Carrying a lower bound's operators from one geometry to the next: 6 electrons in 5 orbitals of the molecule OC[SiH2]O with its C–Si bond stretched to 4.30 Å

The molecule CH₆O₂Si (SMILES OC[SiH2]O, with its heavy atoms numbered from the left), with its C–Si bond stretched from 1.91 to 4.30 Å. Bond lengths in Å: C–H7 1.09. We keep 6 electrons in 5 atom-centred combinations of RHF/6-31G orbitals, and freeze the other 36. They are 1 = sp(C→H7), 2 = s(H7), 3 = sp(C→Si), 4 = sp(Si→C), 5 = p(O1).

Let a_p and b_p remove an up and a down electron from orbital p, and E_pq = a_p†a_q + b_p†b_q. Then H = Σ h_pq E_pq + ½ Σ (pq|rs) (E_pq E_rs − δ_qr E_ps) is defined by these rounded integrals, with h_pq = h_qp and (pq|rs) = (qp|rs) = (rs|pq). Any others are set to zero. That can drop small repulsion integrals, apart from their mean field, which we add to h. With that and the rounding, this H is only a model of the active space. Energies are in millihartree.
h11 = −2353, h22 = −1859, h33 = −2078, h44 = −1035, h55 = −2265, h12 = −420, h13 = −60, h14 = −1, h15 = 65, h23 = 3, h24 = 1, h25 = −8, h34 = −27, h35 = 6, h45 = −2
(11|11) = 810, (11|22) = 493, (11|33) = 547, (11|44) = 149, (11|55) = 321, (22|22) = 814, (22|33) = 335, (22|44) = 127, (22|55) = 239, (33|33) = 566, (33|44) = 175, (33|55) = 300, (44|44) = 378, (44|55) = 136, (55|55) = 776
(12|12) = 13, (13|13) = 54, (15|15) = 2, (23|23) = 7, (34|34) = 4
(11|12) = 7, (11|13) = 12, (11|14) = 2, (11|15) = 13, (11|24) = −3, (11|34) = −9, (22|12) = 23, (22|13) = 3, (22|14) = 2, (22|15) = 6, (22|23) = −31, (22|24) = −7, (22|25) = −2, (33|12) = −11, (33|13) = 25, (33|15) = 4, (33|23) = 16, (33|34) = −2, (44|13) = 5, (44|23) = 5, (44|34) = −2, (55|12) = −5, (55|13) = −13, (55|15) = 2, (55|23) = 5, (55|24) = −2, (55|25) = −4, (55|34) = −7
(12|13) = 2, (12|23) = −4, (13|14) = −3

E₀ is the lowest energy of this finite-basis H for 6 electrons with total spin 0. ⟨H⟩ is linear in the moments γ_pq = ⟨E_pq⟩ and Γ(pq|rs) = ⟨E_pq E_rs⟩ − δ_qr γ_ps, the spin-free one- and two-electron reduced density matrices (RDMs). As H is real, we can take the state to be real, with γ_pq = γ_qp and Γ(pq|rs) = Γ(rs|pq) = Γ(qp|sr). Minimizing ⟨H⟩ over all values of the moments that meet a chosen set of necessary conditions is a semidefinite program, and gives a lower bound (the variational 2-RDM method, or bootstrap).

Our operators are the excitations E_pq, the triplet excitations M_pq = √6 b_p†a_q, the singlet pairs S_pq = b_q a_p + b_p a_q, the triplet pairs T_pq = √6 a_q a_p, the hole pairs S† and T†, and c_p = √2 a_p and c†. The square roots only clear fractions. Averaging a state over all directions of its spin leaves γ and Γ unchanged, so we always do so, for trial states too. Then γ and Γ determine the averages of our operators' products. Normal ordering gives
⟨E_pq†E_rs⟩ = δ_pr γ_qs + Γ(qp|rs)
⟨M_pq†M_rs⟩ = 3δ_pr γ_qs − Γ(qp|rs) − 2Γ(qs|rp)

The N-representability conditions that we impose are:
- Sum rules, two for the number of electrons and one for the total spin: Σ γ_pp = 6, Σ_r Γ(pq|rr) = 5γ_pq and Σ_r Γ(pr|rq) = −γ_pq.
- Box bounds: 0 ≤ γ_pp ≤ 2, 0 ≤ Γ(pp|qq) ≤ 4, and any other γ is within ±1 and Γ within ±2.
- ⟨A†A⟩ ≥ 0 for each single operator A above.
- The square O†O has ⟨O†O⟩ ≥ 0 for every real combination O of the operators in a chosen basis, so that their moment matrix ⟨A†B⟩ is positive semidefinite. It has a block for each type of operator, and the constant 1 counts as type E. Complete blocks give the P (S, T), Q (S†, T†) and G (E, M) conditions.

This H is small enough to diagonalize, so we do that first. To make a trial state, we take the main kets of the exact lowest state, and optimize and round their amplitudes. This trial state, which we don't normalize, gives an upper bound. In its kets, pq creates the singlet pair a_p†b_q† + a_q†b_p†, and pp creates a_p†b_p†.
ψ = 200|12 34 55⟩ + 186|11 34 55⟩ + 141|22 34 55⟩ + 73|12 33 55⟩ + 63|11 33 55⟩ + 59|11 44 55⟩ + 58|22 33 55⟩ + 53|12 44 55⟩ + 32|22 44 55⟩ + 24|11 25 34⟩ − 18|15 22 34⟩ − 17|11 24 55⟩ − 13|24 33 55⟩ + 9|13 24 55⟩ + 9|14 22 55⟩ + 8|11 25 33⟩ + 7|11 25 44⟩ − 7|14 33 55⟩ − 7|15 22 33⟩ − 5|15 22 44⟩ + 4|12 33 45⟩ + 4|22 33 45⟩ + 4|23 44 55⟩ − 3|11 23 55⟩ + 3|11 33 45⟩ + 3|13 44 55⟩ − 3|33 44 55⟩ − |12 35 44⟩
Its energy is U ≈ −8040.711, and its correlation energy, counted from the determinant of its most occupied natural orbitals, is 93. The orbitals hold 1.12, 0.90, 1.03, 0.97 and 1.99 electrons, each rounded separately. By the gap we mean U minus the lower bound, and by a gain or loss a rise or fall of the lower bound. We also solve with complete blocks beforehand, and use that bound and E₀ to judge our progress and decide when to stop.

We start from 25 operators, and add 10 by a quick search that, after each solve, takes the candidate with the highest estimated gain per operator. That gives this basis:
Complete blocks: S†, T†
Block E: E11, E21, E22, E44
Block S: S12, S22, S23, S33, S34, S44
The bound is then −8073.6.

At each step we look for single operators or small groups that would rule out the current minimizer, and shortlist them, mainly by cheap estimates that use ψ. We try each candidate by solving again, and keep the one that raises the bound most per operator. Those that we show or work through are picked afterwards: the winner, and a sample that favours large gains and violations. Choices are made before rounding, and ties or very near ties are broken arbitrarily. Gains, losses and computed bounds follow from the rounded gaps, so a very small gain or loss shows as zero. Moments, matrix entries, weights and other diagnostics are each rounded from unrounded values, so they can disagree in the last digits, or show as zero when small. Numbers are computed in floating point unless they are called proved. Proved bounds are rounded outwards, and the windows between them come from the printed numbers, as do percentages. By the minimizer we mean the optimal moments, taken near their analytic centre if they aren't unique.

In tables, O combines the new operators, and perhaps some already in the basis, so that its square has a negative average at the minimizer.

Steps 1 to 8, showing only what we keep:
step | gap | add | O | ⟨O†O⟩ | in ψ | gain
1 | 32.9 | E12 | E11 − 0.7 E12 − 0.5 E44 | −0.36 | 0.064 | 20.9
2 | 12.03 | S13 | S13 − 0.9 S23 − 0.7 S33 | −0.49 | 0.13 | 2.11
3 | 9.92 | S11 | S44 + 0.7 S11 − 0.6 S12 − 0.4 S34 | −0.26 | 0.047 | 2.21
4 | 7.71 | E33 | E22 + 0.7 E12 − 0.56 E11 − 0.5 E21 − 0.48 E33 | −0.017 | 0.019 | 1.26
5 | 6.45 | E34 | E11 − 0.9 E44 − 0.4 E12 + 0.3 E21 − 0.3 E34 | −0.045 | 0.060 | 0.95
6 | 5.50 | E43 | E44 − 0.9 E33 − 0.8 E22 + 0.7 E21 + 0.4 E34 − 0.3 E43 | −0.075 | 0.043 | 0.63
7 | 4.87 | S15 | S11 − 0.9 S12 − 0.2 S13 + 0.2 S15 | −0.013 | 0.015 | 0.23
8 | 4.64 | S35 | S13 − 0.9 S23 − 0.2 S44 + 0.1 S35 | −0.014 | 0.029 | 0.26

With 8 operators added, the gap is 4.38. We stop here, and accept this gap against the 1.540 that complete blocks would leave. We try removing each operator in turn, but drop none.

The dual solution is a certificate: it writes ⟨H⟩ as the bound plus nonnegative terms, such as weighted squares. A term's slack is its value in ψ, so the slacks add up to the gap and show where the bound, or ψ, falls short. In a tight certificate, an operator's square can therefore have a large weight only if the operator nearly annihilates ψ. A certificate's split into squares isn't unique, so squares that we quote in different places can come from different splits.

The sum-of-squares certificate for the conditions that we chose, rounded to rational numbers and verified in exact arithmetic, proves E₀ ≥ −8045.09. These are some of its main squares:
weight | operator | slack
196 | E22 + 0.74 E12 − 0.58 E11 − 0.56 E21 + … | 0.25
89 | S12† + 0.84 S11† + 0.43 S22† − 0.11 S25† + … | 0.14
69 | S13† + 0.67 S23† − 0.2 S35† + 0.19 S33† + … | 1.06
54 | S12 − 0.74 S11 − 0.44 S22 − 0.11 S33 + … | 0.21
The operator E22 − 0.9 E21 takes an electron from the antibonding combination of s(H7) and sp(C→H7), φ2 − 0.9φ1 (where φ_p is orbital p), which holds only 0.03 electrons. So its square averages to only 0.065 in ψ, against 1.2 for E22 alone.
The operator S12† + 0.9 S22† puts an electron into the bonding combination of sp(C→H7) and s(H7), φ1 + 0.9φ2, which already holds 1.98 electrons. So its square averages to only 0.026 in ψ, against 1.1 for S12† alone.
The operator S13† + 0.9 S23† puts an electron into the bonding combination of sp(C→H7) and s(H7), φ1 + 0.9φ2, which already holds 1.98 electrons. So its square averages to only 0.019 in ψ, against 0.39 for S13† alone.

With the trial state, we have proved −8045.09 ≤ E₀ ≤ −8040.71, a window of 4.38, or 4.7% of ψ's correlation energy. Our earlier diagonalization gave E₀ ≈ −8040.89, so the lower bound is off by 4.20 and the upper by 0.18.

The next geometry: 6 electrons in 5 orbitals of the molecule OC[SiH2]O with its C–Si bond stretched to 2.20 Å. We number each geometry's orbitals to match the last as well as we can, by their names, integrals and mean-field density, and carry each operator over by those numbers. H now has these integrals:
h11 = −2539, h22 = −1974, h33 = −2442, h44 = −1542, h55 = −2370, h12 = −406, h13 = −101, h14 = −48, h15 = 64, h23 = −49, h24 = −40, h25 = −8, h34 = −264, h35 = 8, h45 = 3
(11|11) = 799, (11|22) = 491, (11|33) = 597, (11|44) = 275, (11|55) = 322, (22|22) = 815, (22|33) = 353, (22|44) = 207, (22|55) = 239, (33|33) = 690, (33|44) = 344, (33|55) = 305, (44|44) = 455, (44|55) = 206, (55|55) = 772
(12|12) = 14, (13|13) = 59, (14|14) = 3, (15|15) = 2, (23|23) = 6, (34|34) = 13
(11|12) = 3, (11|13) = 20, (11|14) = 18, (11|15) = 12, (11|23) = 7, (11|34) = −4, (22|12) = 24, (22|13) = 17, (22|14) = 13, (22|15) = 6, (22|23) = −22, (22|24) = −4, (22|25) = −2, (22|34) = 5, (33|12) = −17, (33|13) = 25, (33|14) = 5, (33|15) = 5, (33|23) = 21, (33|34) = 14, (44|12) = −4, (44|13) = 12, (44|14) = −9, (44|23) = 11, (44|24) = −3, (44|34) = 24, (55|12) = −6, (55|13) = −14, (55|14) = 4, (55|15) = 2, (55|23) = 5, (55|25) = −4, (55|34) = 4, (55|35) = −2
(12|13) = 5, (12|23) = −3, (13|14) = −3, (13|15) = 2, (13|23) = −3, (13|34) = 5, (13|35) = 2

As before, we first diagonalize H, solve with complete blocks, and make a trial state:
ψ = 200|12 33 55⟩ + 193|12 34 55⟩ + 181|11 34 55⟩ + 175|11 33 55⟩ + 159|22 33 55⟩ + 135|22 34 55⟩ + 117|11 44 55⟩ + 111|12 44 55⟩ + 71|22 44 55⟩ + 23|11 25 34⟩ + 22|11 25 33⟩ − 18|15 22 33⟩ − 17|15 22 34⟩ + 15|11 25 44⟩ − 10|15 22 44⟩ + 8|13 24 55⟩ − 6|11 22 55⟩ − 5|24 33 55⟩ − 5|33 44 55⟩ − 4|13 22 55⟩ − 3|11 24 55⟩ − 3|14 22 55⟩ − 2|13 44 55⟩ − 2|14 33 55⟩
Its energy is U ≈ −9179.380, and its correlation energy, counted from the determinant of its most occupied natural orbitals, is 30. The orbitals hold 1.11, 0.90, 1.22, 0.78 and 1.99 electrons.

With the same 43 operators, the bound is −9184.44 and the gap is 5.06. This is what removing some of them would lose, for the last H and for this one:
operator | loss before | loss now
E12 | 7.80 | 4.91
E34 | 1.21 | 1.95
E43 | 0.72 | 1.71
S11 | 2.80 | 5.03
S34 | 3.38 | 2.40
S11† | 18.09 | 20.30
S14† | 11.21 | 129.4
S55† | 4.29 | 4.51
T13† | 2.84 | 0.31

If a square averages to −v at the minimizer, forcing it up to zero should raise the bound by about kv²/2, where k is its stiffness. A new operator often gains more than that, since it allows other squares too. One extra solve gives the stiffness of every square: 1/k = gᵀ(∇²Φ)⁻¹g, where g is the gradient of that average with respect to the independent moments, and Φ = −μ Σ log det is the interior-point solver's barrier, summed over the blocks and scalar inequalities, at the central path's point with μ = gap/200.

Step 1. The gap is 5.06. We try 31 candidates, and show 9.
Terms with most slack, taking at most one from each block: the square of S13† + 0.65 S23† + 0.12 S45† − 0.12 S22† + … with weight 74 has 1.4; the square of S13 − 0.92 S23 − 0.39 S11 + 0.32 S12 + … with weight 31 has 0.8; the square of T34† − 0.85 T12† + 0.08 T24† + 0.06 T45† + … with weight 111 has 0.5.
(a) The minimizer has Γ(15|22) = −0.150 (−0.145 in ψ; coefficient 12 in ⟨H⟩, counting every term with this moment) and Γ(15|33) = −0.124 (−0.129 in ψ; coefficient 10 in ⟨H⟩). For A = E51, B = E22, C = E33 and D = E34,
⟨A†A⟩ = γ11 + Γ(15|51) = 0.0176
⟨A†B⟩ = Γ(15|22) = −0.1497, ⟨B†B⟩ = γ22 + Γ(22|22) = 1.218
⟨A†C⟩ = Γ(15|33) = −0.1237, ⟨B†C⟩ = Γ(22|33) = 1.133, ⟨C†C⟩ = γ33 + Γ(33|33) = 1.853
⟨A†D⟩ = Γ(15|34) = −0.0957, ⟨B†D⟩ = Γ(22|34) = 0.851, ⟨C†D⟩ = γ34 + Γ(33|34) = 1.554, ⟨D†D⟩ = γ44 + Γ(34|43) = 1.364
So O = A + 0.16B − 0.14C + 0.12D has ⟨O†O⟩ = −0.0018, against 0.0015 in ψ.
Adding E51 would give the enlarged matrix the lowest eigenvalue −0.0040, whose eigenvector's square has stiffness 4100, which suggests a gain of 0.03. It gains 0.08.
(b) The minimizer has Γ(13|42) = −0.39 (−0.47 in ψ; coefficient 0 in ⟨H⟩). For A = M34, B = M44 and C = M12,
⟨A†A⟩ = 3γ44 − 2Γ(33|44) − Γ(34|43) = 0.600
⟨A†B⟩ = −3Γ(34|44) = −1.020, ⟨B†B⟩ = 3γ44 − 3Γ(44|44) = 1.748
⟨A†C⟩ = −Γ(12|43) − 2Γ(13|42) = −0.187, ⟨B†C⟩ = −Γ(12|44) − 2Γ(14|42) = 0.02, ⟨C†C⟩ = 3γ22 − 2Γ(11|22) − Γ(12|21) = 0.92
So O = A + 0.6B + 0.2C has ⟨O†O⟩ = −0.028, against 0.031 in ψ.
Adding M12, M34 and M44 would give eigenvalue −0.021 and stiffness 2700, so we expect 0.60. They gain 0.73.
Gains from other candidates: E52 → 0.10; M12, M22 and M34 → 0.60; M12, M33 and M34 → 0.56; S14 → 0.14; S14, S24 and S45 → 0.28; S24 → 0.01; S45 → 0.06.
We keep M12, M34 and M44. The operator M44 + 1.3 M34 puts an electron into the bonding combination of sp(Si→C) and sp(C→Si), φ4 + 1.3φ3, which already holds 1.97 electrons. So its square averages to only 0.10 in ψ, against 1.7 for M44 alone. The new certificate has M44 in the square of M34 + 0.58 M44 + 0.11 M12, with weight 54, and its cross terms with M44 supply −6.8 of the coefficient −8 of Γ(12|44) in ⟨H⟩.

Step 2. The gap is 4.33. We try 52 candidates, and show 8.
The off-diagonal moments that lower the minimizer's energy most, relative to ψ, are Γ(13|31) = −0.72 (−0.68 in ψ; coefficient 59 in ⟨H⟩), γ14 = 0.001 (−0.006 in ψ; coefficient −96 in ⟨H⟩) and Γ(13|13) = −0.018 (−0.007 in ψ; coefficient 59 in ⟨H⟩).
add | lowest eigenvector of the enlarged matrix | eigenvalue −v | eigenvector's square in ψ | k | kv²/2 | gain
E23 | 0.6 E22 + 0.5 E12 − 0.4 E11 − 0.03 E23 + … | −0.00085 | 0.00081 | 240000 | 0.09 | 0.19
E25, E51, E52 | 0.6 E52 − 0.5 E51 − 0.4 E22 + 0.3 E33 + … | −0.022 | 0.0039 | 910 | 0.22 | 0.31
E51 | 0.8 E51 + 0.4 E22 − 0.3 E44 − 0.3 E33 + … | −0.010 | 0.0030 | 2900 | 0.15 | 0.22
E52 | 0.8 E52 + 0.4 E33 − 0.3 E22 − 0.3 E11 + … | −0.012 | 0.0038 | 2300 | 0.17 | 0.26
M22 | 0.6 M12 + 0.6 M34 + 0.4 M22 + 0.3 M44 | −0.013 | 0.0049 | 1500 | 0.13 | 0.15
M43, M51 | 0.7 M51 − 0.5 M43 + 0.4 M44 − 0.2 M34 + … | −0.025 | 0.0045 | 630 | 0.20 | 0.28
S14 | 0.6 S14 − 0.5 S44 − 0.4 S13 − 0.4 S12 + … | −0.035 | 0.0086 | 220 | 0.13 | 0.33
S25 | 0.6 S12 − 0.5 S22 + 0.4 S25 − 0.3 S15 + … | −0.019 | 0.010 | 640 | 0.12 | 0.28
We keep S14, which takes a singlet pair from sp(C→H7) and sp(Si→C). The operator S14 − 0.8 S13 takes an electron from the antibonding combination of sp(Si→C) and sp(C→Si), φ4 − 0.8φ3, which holds only 0.03 electrons. So its square averages to only 0.024 in ψ, against 0.47 for S14 alone. The new certificate has S14 in the square of S13 − 0.59 S23 − 0.42 S14 − 0.32 S11 + …, with weight 20, and its cross terms with S14 supply 11 of the coefficient 36 of Γ(11|14) in ⟨H⟩.

Step 3. The gap is 4.00. We try 50 candidates, and show 9.
(a) The minimizer has Γ(11|25) = 0.188 (0.181 in ψ; coefficient 0 in ⟨H⟩). For A = E52 and B = E11,
⟨A†A⟩ = γ22 + Γ(25|52) = 0.0198
⟨A†B⟩ = Γ(11|25) = 0.188, ⟨B†B⟩ = γ11 + Γ(11|11) = 1.63
So O = A − 0.1B has ⟨O†O⟩ = −0.0015, against 0.0012 in ψ.
Adding E52 would give eigenvalue −0.010 and stiffness 2500, so we expect 0.13. It gains 0.20.
(b) The minimizer has Γ(13|42) = −0.438 (−0.468 in ψ; coefficient 0 in ⟨H⟩) and Γ(12|43) = 0.994 (0.967 in ψ; coefficient 0 in ⟨H⟩). For A = M12, B = M34, C = M22 and D = M44,
⟨A†A⟩ = 3γ22 − 2Γ(11|22) − Γ(12|21) = 0.938
⟨A†B⟩ = −Γ(12|43) − 2Γ(13|42) = −0.118, ⟨B†B⟩ = 3γ44 − 2Γ(33|44) − Γ(34|43) = 0.612
⟨A†C⟩ = −3Γ(12|22) = −1.283, ⟨B†C⟩ = −Γ(22|34) − 2Γ(23|42) = 0.031, ⟨C†C⟩ = 3γ22 − 3Γ(22|22) = 1.762
⟨A†D⟩ = −Γ(12|44) − 2Γ(14|42) = 0.019, ⟨B†D⟩ = −3Γ(34|44) = −1.022, ⟨C†D⟩ = −Γ(22|44) − 2Γ(24|42) = 0.134, ⟨D†D⟩ = 3γ44 − 3Γ(44|44) = 1.74
So O = A + 0.9B + 0.7C + 0.5D has ⟨O†O⟩ = −0.044, against 0.0043 in ψ.
Adding M22 would give eigenvalue −0.019 and stiffness 1900, so we expect 0.34. It gains 0.37.
(c) The minimizer has Γ(25|34) = 0.120 (0.111 in ψ; coefficient 0 in ⟨H⟩) and Γ(24|35) = −0.045 (−0.055 in ψ; coefficient 0 in ⟨H⟩). For A = M53 and B = M24,
⟨A†A⟩ = 3γ33 − 2Γ(33|55) − Γ(35|53) = 0.0204
⟨A†B⟩ = −Γ(24|35) − 2Γ(25|34) = −0.194, ⟨B†B⟩ = 3γ44 − 2Γ(22|44) − Γ(24|42) = 1.40
So O = A + 0.14B has ⟨O†O⟩ = −0.0065, against 0.0021 in ψ.
Adding M24 and M53 would give eigenvalue −0.0066 and stiffness 6500, so we expect 0.14. They gain 0.14, and separately they gain 0.00 and 0.00.
Gains from other candidates: E25 → 0.06; M11 → 0.26; M21 → 0.11; M43 and M51 → 0.27; M51 → 0.03; S25 → 0.22.
We keep M22, which flips the spin in s(H7). To see why M12 and M22 go together, note that M12|22 34 55⟩ = −M22|12 34 55⟩. These kets have amplitudes 135 and 193 in ψ, so they cancel in M12 + 0.7 M22. Its square averages to 0.0086 in ψ, against 0.95 for M12 alone. The new certificate has M22 in the square of M34 + 0.61 M12 + 0.55 M44 + 0.39 M22, with weight 22.

Step 4. The gap is 3.63. We try 47 candidates, and show 10.
add | eigenvector | −v | in ψ | k | kv²/2 | gain
1 | 0.5 E33 + 0.4 E11 − 0.3 E22 − 0.6 + … | −0.00014 | 0.00035 | 810000 | 0.01 | 0.01
E13, E24 | 0.7 E24 + 0.7 E13 − 0.08 E22 − 0.06 E44 + … | −0.012 | 0.0083 | 8000 | 0.58 | 0.47
E13, E24, E54 | 0.7 E24 + 0.6 E13 + 0.3 E54 − 0.07 E22 + … | −0.013 | 0.0073 | 6300 | 0.53 | 0.54
E14 | 0.6 E22 + 0.5 E12 − 0.4 E11 + 0.06 E14 + … | −0.0014 | 0.0010 | 140000 | 0.14 | 0.27
E24 | 0.6 E22 + 0.5 E12 − 0.4 E11 − 0.05 E24 + … | −0.0011 | 0.00089 | 190000 | 0.11 | 0.22
E25 | 0.6 E22 − 0.4 E33 + 0.4 E12 − 0.022 E25 + … | −0.00014 | 0.00057 | 410000 | <0.01 | 0.01
E31, E42 | 0.7 E31 + 0.6 E42 − 0.2 E44 − 0.09 E34 + … | −0.0054 | 0.014 | 8100 | 0.12 | 0.14
M21 | 0.7 M34 − 0.5 M22 + 0.4 M44 + 0.2 M21 + … | −0.0012 | 0.0056 | 5800 | <0.01 | 0.00
M33, M52 | 0.7 M52 − 0.5 M33 − 0.4 M44 + 0.3 M34 + … | −0.017 | 0.0013 | 540 | 0.08 | 0.10
S24 | 0.6 S24 − 0.5 S22 + 0.4 S12 − 0.3 S14 + … | −0.0085 | 0.0093 | 1500 | 0.05 | 0.05
We keep E14, which moves an electron from sp(Si→C) to sp(C→H7).

Step 5. The gap is 3.36. We try 46 candidates, and show 10.
Terms with most slack: the square of S13 − 0.56 S23 − 0.47 S14 − 0.17 S11 + … with weight 41 has 0.6; the square of S13† − 0.8 S24† − 0.29 S22† − 0.22 S14† + … with weight 20 has 0.6; the square of T34† − 0.8 T12† + 0.06 T23† + 0.06 T45† + … with weight 121 has 0.6.
add | eigenvector | −v | in ψ | k | kv²/2 | gain
E13, E24 | 0.8 E24 + 0.6 E13 − 0.06 E44 − 0.05 E11 + … | −0.012 | 0.0083 | 6300 | 0.45 | 0.24
E13, E24, E31, E42 | 0.6 E24 + 0.5 E13 − 0.4 E31 − 0.4 E42 + … | −0.019 | 0.0085 | 3900 | 0.70 | 0.55
E52 | 0.8 E52 + 0.4 E33 − 0.3 E22 − 0.2 E34 + … | −0.0044 | 0.0017 | 4100 | 0.04 | 0.09
M13 | 0.8 M12 + 0.6 M22 + 0.08 M34 − 0.017 M13 + … | −0.00051 | 0.0049 | 26000 | <0.01 | 0.01
M21 | 0.6 M22 + 0.5 M12 − 0.5 M34 − 0.2 M21 + … | −0.0013 | 0.0060 | 6300 | 0.01 | 0.01
M23 | 0.8 M12 + 0.6 M22 + 0.04 M34 + 0.015 M23 + … | −0.00044 | 0.0051 | 23000 | <0.01 | 0.01
M33 | 0.7 M44 + 0.5 M34 + 0.4 M33 + 0.3 M12 + … | −0.00067 | 0.0025 | 19000 | <0.01 | 0.02
M33, M52 | 0.7 M52 − 0.5 M33 − 0.4 M44 + 0.2 M34 + … | −0.013 | 0.0013 | 560 | 0.05 | 0.08
S25 | 0.6 S12 − 0.5 S22 − 0.3 S11 + 0.2 S25 + … | −0.0058 | 0.0053 | 1100 | 0.02 | 0.09
S45 | 0.7 S13 − 0.4 S23 − 0.3 S14 + 0.2 S45 + … | −0.0032 | 0.011 | 1900 | 0.01 | 0.05
We keep E13, E24, E31 and E42. Note that E31|11 34 55⟩ = −E42|12 33 55⟩. These kets have amplitudes 181 and 200 in ψ, so they cancel in E31 + 0.91 E42. Its square averages to 0.028 in ψ, against 0.43 for E31 alone. The new certificate has E42 in the square of E24 + 0.77 E13 − 0.59 E31 − 0.52 E42 + …, with weight 22.

With 10 operators added, the gap is 2.807. We stop here, and accept this gap against the 0.946 that complete blocks would leave. We try removing each operator in turn, and drop E14, which adds little. The gap is then 2.848.

The sum-of-squares certificate for the conditions that we chose, rounded to rational numbers and verified in exact arithmetic, proves E₀ ≥ −9182.229. These are some of its main squares:
weight | operator | slack
172 | E22 + 0.81 E12 − 0.69 E11 − 0.6 E21 + … | 0.18
95 | E44 + 0.85 E34 − 0.65 E33 − 0.47 E43 + … | 0.11
68 | S12 − 0.6 S22 − 0.6 S11 − 0.12 S33 + … | 0.16
39 | S34 − 0.73 S44 − 0.55 S33 + 0.1 S14 + … | 0.04

With the trial state, we have proved −9182.229 ≤ E₀ ≤ −9179.380, a window of 2.849, or 9.5% of ψ's correlation energy. Our earlier diagonalization gave E₀ ≈ −9179.490, so the lower bound is off by 2.739 and the upper by 0.110.

The next geometry: 6 electrons in 5 orbitals of the molecule OC[SiH2]O. H now has these integrals:
h11 = −2602, h22 = −2003, h33 = −2557, h44 = −1612, h55 = −2401, h12 = −399, h13 = −103, h14 = −70, h15 = 63, h23 = −55, h24 = −52, h25 = −8, h34 = −359, h35 = 8, h45 = 6
(11|11) = 795, (11|22) = 490, (11|33) = 613, (11|44) = 302, (11|55) = 322, (22|22) = 815, (22|33) = 358, (22|44) = 222, (22|55) = 239, (33|33) = 728, (33|44) = 378, (33|55) = 308, (44|44) = 462, (44|55) = 219, (55|55) = 771
(12|12) = 14, (13|13) = 61, (14|14) = 5, (15|15) = 2, (23|23) = 6, (34|34) = 17
(11|12) = 2, (11|13) = 21, (11|14) = 24, (11|15) = 12, (11|23) = 10, (22|12) = 24, (22|13) = 19, (22|14) = 18, (22|15) = 6, (22|23) = −17, (22|25) = −2, (22|34) = 7, (33|12) = −20, (33|13) = 23, (33|14) = 8, (33|15) = 6, (33|23) = 23, (33|24) = −3, (33|34) = 22, (44|12) = −4, (44|13) = 12, (44|14) = −11, (44|23) = 11, (44|24) = −6, (44|34) = 33, (55|12) = −6, (55|13) = −15, (55|14) = 4, (55|15) = 2, (55|23) = 5, (55|25) = −4, (55|34) = 6, (55|35) = −2
(12|13) = 6, (12|23) = −3, (13|15) = 2, (13|23) = −4, (13|34) = 6, (13|35) = 2, (14|34) = −2

As before, we first diagonalize H, solve with complete blocks, and make a trial state:
ψ = 200|12 33 55⟩ + 178|11 33 55⟩ + 171|12 34 55⟩ + 162|11 34 55⟩ + 156|22 33 55⟩ + 119|22 34 55⟩ + 105|11 44 55⟩ + 99|12 44 55⟩ + 64|22 44 55⟩ + 22|11 25 33⟩ + 20|11 25 34⟩ − 18|15 22 33⟩ − 15|15 22 34⟩ + 13|11 25 44⟩ − 9|15 22 44⟩ − 8|13 44 55⟩ + 7|13 24 55⟩ + 7|14 33 55⟩ − 7|23 44 55⟩ − 6|11 22 55⟩ + 5|24 33 55⟩ − 4|13 22 55⟩ − 3|14 22 55⟩ − 3|33 44 55⟩ − 2|11 24 55⟩
Its energy is U ≈ −9556.974, and its correlation energy, counted from the determinant of its most occupied natural orbitals, is 26. The orbitals hold 1.11, 0.90, 1.28, 0.72 and 1.99 electrons.

With the same 52 operators, the bound is −9559.609 and the gap is 2.635. This is what removing some of them would lose, for the last H and for this one:
operator | loss before | loss now
E12 | 3.53 | 3.34
E31 | 0.26 | 0.257
E43 | 1.25 | 1.34
S11 | 3.50 | 2.89
S15 | 0.140 | 0.124
S22 | 1.06 | 1.18
S34 | 1.82 | 1.22
S13† | 2.16 | 1.78
T15† | 0.17 | 0.211

We add nothing here, and accept this gap against the 0.834 that complete blocks would leave. We try removing each operator in turn, but drop none.

The sum-of-squares certificate for the conditions that we chose, rounded to rational numbers and verified in exact arithmetic, proves E₀ ≥ −9559.610. These are some of its main squares:
weight | operator | slack
164 | E22 + 0.83 E12 − 0.74 E11 − 0.62 E21 + … | 0.20
101 | E34 + 0.97 E44 − 0.7 E33 − 0.47 E43 + … | 0.09
73 | S12 − 0.63 S22 − 0.58 S11 − 0.12 S33 + … | 0.19
56 | S34 − 0.62 S44 − 0.54 S33 + 0.06 S14 + … | 0.03

With the trial state, we have proved −9559.610 ≤ E₀ ≤ −9556.974, a window of 2.636, or 10% of ψ's correlation energy. Our earlier diagonalization gave E₀ ≈ −9557.079, so the lower bound is off by 2.531 and the upper by 0.105.

Here is a summary, with the gap that each H has if we give it the final basis, or complete blocks:
C–Si in Å | gap at first | added | dropped | kept | gap then | with the final basis | with complete blocks
4.3 | 32.9 | 8 | 0 | 43 | 4.38 | 4.11 | 1.540
2.2 | 5.06 | 10 | 1 | 52 | 2.848 | 2.848 | 0.946
1.91 | 2.635 | 0 | 0 | 52 | 2.635 | 2.635 | 0.834